Two-dimensional H₂⁺ at a bond length of 15, odd in x and z: a short moment bootstrap, with its complete proof

An electron moves in the xz plane around two fixed nuclei on the z axis: A, of charge 1, at z = −7.5, and B, of charge 1, at z = 7.5. Its distances are a from A and b from B. E is the lowest level that is odd in x and z. In atomic units, without the constant Coulomb energy between A and B,
  H = −∇²/2 + V, with V = −1/a − 1/b.
A large variational calculation gives E ≈ −0.288496 (computed), and the continuum for this symmetry starts at 0. The task is to bound E from below without a basis set, by a proof that can be checked by hand.

Use the elliptic coordinates λ = (a + b)/15 and μ = (a − b)/15, and let p = λ² − μ², so that λ ≥ 1, −1 ≤ μ ≤ 1 and V = −4λ/(15p). The lowest state is unique and has no nodes beyond those that its symmetry forces, so it is χ times a function of λ and μ that is even in μ, where χ = xz. As ∇²χ = 0, ∇²(χf) = χΔf, where Δf = ∇²f + 2∇χ·∇f/χ. Then
  |∇λ|² = 4(λ² − 1)/(225p), |∇μ|² = 4(1 − μ²)/(225p), ∇λ·∇μ = 0, Δλ = 4λ/(45p) − 8/(225λp), Δμ = 8/(225μp) − 4μ/(45p).

Let ψ be the lowest state, ⟨X⟩ the mean of X with weight |ψ|², and g = ∇ ln(ψ/χ). For any function f, ⟨f(H − E)⟩ = 0, which after integrating by parts reads
  ⟨f|g|²/2 + f(V − E) − Δf/4⟩ = 0.
For any vector field Y, integrating by parts gives
  ⟨Y·g + div Y/2⟩ = 0,
where div includes the weight |χ|², so that div(h∇v) = ∇h·∇v + hΔv. Here Y and ∇f must stay bounded near the charges, have no jumps, and grow at most like a power, so that no boundary term is left. The bootstrap keeps a few of these identities, forgets that they come from a wave function, and allows any probability distribution of the configuration and of g that satisfies them. The bound is the lowest energy of any allowed distribution. An identity that this distribution already satisfies can't improve it alone. One that it violates may not either, if other distributions tie with it. To prove a bound, add the identities with multipliers, so that f and Y become sums. Completing the square in g gives
  ⟨f(V − E) − Δf/4 + div Y/2 − |Y|²/(2f)⟩ ≤ 0, provided that f ≥ 0.
So if the function in these brackets is nowhere negative with E₀ in place of E, then (E − E₀)⟨f⟩ ≥ 0, and E ≥ E₀. “Proved” means that this was verified rigorously for all configurations by Bernstein subdivision. Proved bounds are rounded outwards. Limits are for ε → 0⁺, and a vanishing probability can still add to a mean that is large there. The distributions are rounded, so they meet even the kept identities only to within about 3% of their terms.

Each round scans a list of 15 simple identities for single additions, taking each f with its matching Y. It also looks for groups, by adding all the identities up to some degree and, if they gain, dropping the least useful in turn. It sets aside additions that gain too little, are numerically doubtful, or would make more than 8 identities in all. Of the rest it keeps the one with the largest estimate of ln(old gap/new gap)/(n + 1), even if another has a better bound. Here n is the number of identities added, and the gap is to the computed E. Any other additions shown are picked afterwards, and only if their bounds are worse and don't nearly tie. The tests on the distributions also come afterwards, and play no part in the choice.

Start with (1) and (2):
  (1) f = 1: ⟨|g|²⟩/2 − 4⟨λ/p⟩/15 − E = 0.
  (2) Y = ∇λ: ⟨∇λ·g⟩ + 2⟨λ/p⟩/45 − 4⟨1/(λp)⟩/225 = 0.
With f = 1 and Y = 10∇λ, E ≥ −0.89 is proved.
The allowed distribution with the lowest energy is about this one (computed), which no wave function has:
  probability 1 at λ = 1/ε + 1, μ = 0 (far away, in the midplane), with g = −10∇λ
  probability 13ε at λ = 1 + ε, μ = 1 (at B), with g = −10∇λ

Round 1. Some of the candidate identities, tested on this distribution with E = −0.89:
  (3) Y = μ²∇λ: ⟨μ²∇λ·g⟩ + 2⟨λμ²/p⟩/45 − 4⟨μ²/(λp)⟩/225 = 0.
    Here the left side is 0 + 0.289 − 0.116 ≈ 0.173.
  (4) f = λ: ⟨λ|g|²⟩/2 + 2⟨1/(λp)⟩/225 − ⟨λ/p⟩/45 − 4⟨λ²/p⟩/15 − E⟨λ⟩ = 0.
    Here the left side tends to +∞.
  (5) Y = λ∇λ: ⟨λ∇λ·g⟩ + 4⟨λ²/p⟩/75 − 2⟨1/p⟩/75 = 0.
    Here the left side tends to −∞.
  (6) Y = μ∇μ: ⟨μ∇μ·g⟩ + 2⟨1/p⟩/75 − 4⟨μ²/p⟩/75 = 0.
    Here the left side is 0 + 0.173 − 0.347 ≈ −0.174.
  (7) f = μ²: ⟨μ²|g|²⟩/2 − 2⟨1/p⟩/75 + 4⟨μ²/p⟩/75 − 4⟨λμ²/p⟩/15 − E⟨μ²⟩ = 0.
    Here the left side is 0 − 0.17 + 0.35 − 1.73 + 0 ≈ −1.55.
Adding identities to those kept so far would give (computed):
  (3): no gain (meaning under about 1% of what is left to gain)
  (4) and (5): E ≥ −0.73
  (6): E ≥ −0.32
  (3) and (7): E ≥ −0.73
Keep (6). With f = 1 and Y = 6∇λ − 4.4μ∇μ, E ≥ −0.322 is proved.
The allowed distribution with the lowest energy is about this one (computed), which no wave function has:
  probability 0.5 at λ = 1/ε + 1, μ = 1 (far away, on the axis, on the side of B), with g = −6∇λ + 4.4∇μ
  probability 0.5 at λ = 1, μ = 0.87 (between A and B, 0.98 from B), with g = −6∇λ + 3.83∇μ

Round 2. Some of the candidate identities, tested on this distribution with E = −0.322:
  (7) as above.
    Here the left side is 0.209 − 0.055 + 0.083 − 0.415 + 0.283 ≈ 0.105.
  (3) as above.
    Here the left side is −0.0533 + 0.0692 − 0.0277 ≈ −0.0118.
  (4) as above.
    Here the left side tends to +∞.
Adding identities to those kept so far would give (computed):
  (3) and (7): E ≥ −0.310
  (4): E ≥ −0.299
Keep (4). The optimum is near f = 1 + 0.101λ and Y = 6.88∇λ − 4.62μ∇μ.
The search goes on, and adds identities in two more rounds. A short proof is then sought for each round in turn, from the last back, and this is the latest round that gives one. The best bound proved along the way, by Bernstein subdivision, is E ≥ −0.28959, with f = 1 + 0.157λ + 0.915μ² − 0.23μ⁴ and Y = (7.305 + 5.4μ² − 1.5μ⁴)∇λ − 6.848μ∇μ.

For a short proof, settle for E₀ = −0.3. Try larger and larger scales for the multipliers, rounding them to whole numbers one at a time and optimizing the rest again. The shortest proof found has f = 21 + 2λ and Y = 144∇λ − 96μ∇μ. Then
  Δf = 8(5λ − 2/λ)/(225p)
  div Y = −64(2/λ + 2 − 5λ − 4μ²)/(25p)
  |Y|² = 9216(λ² − 1)/(25p) + 4096μ²(1 − μ²)/(25p)
  U = f(V − E₀) − Δf/4 + div Y/2 = (−572/λ − 2(288 − 85λ + 60λ² − 576μ²) + 67.5p(21 + 2λ))/(225p)
No term of f is negative, so it remains to show that 2fU ≥ |Y|². Multiply by D = 225λ(λ² − μ²), which is positive:
  2DU = −1144 − 1152λ + 340λ² + 2595λ³ − 531λμ² + 270λ⁴ − 270λ²μ²
  D|Y|² = −82944λ + 82944λ³ + 36864λμ² − 36864λμ⁴
  N = D(2fU − |Y|²) = −24024 + 56464λ + 4836λ² − 27769λ³ − 48015λμ² + 10860λ⁴ − 6732λ²μ² + 540λ⁵ − 540λ³μ² + 36864λμ⁴
N/(Df²) is lowest near λ = 1.3, μ = 0.88, so try simple squares, including some that are small there, along with factors that can't be negative in any configuration, and choose among them by linear programming:
  N = 10(135 + 6λ + μ²)(4 − 3λ)²(λ² − 1) + 383λ(7 − 9μ²)² + 10λ(5μ² − 3λ)²(69 + 2λ)/3 + 447(λ − 1)/2 + 10λ²(1 − μ²)(λ² + 6μ² + 2λμ²) + (1 − μ²)(568 + 609λ² + 60μ² + 160λ³ + 54λμ² + 20λ²μ²)(λ − 1)/2 + (3833 + 189μ² + 60μ⁴)(λ − 1)³/2 + μ²/2 + λμ²/2 + 4λμ⁴ + λ²μ⁴/3
In the final forms, every term is a product of squares and of factors that are nonnegative in the allowed ranges, so N ≥ 0 everywhere, and E ≥ −0.3.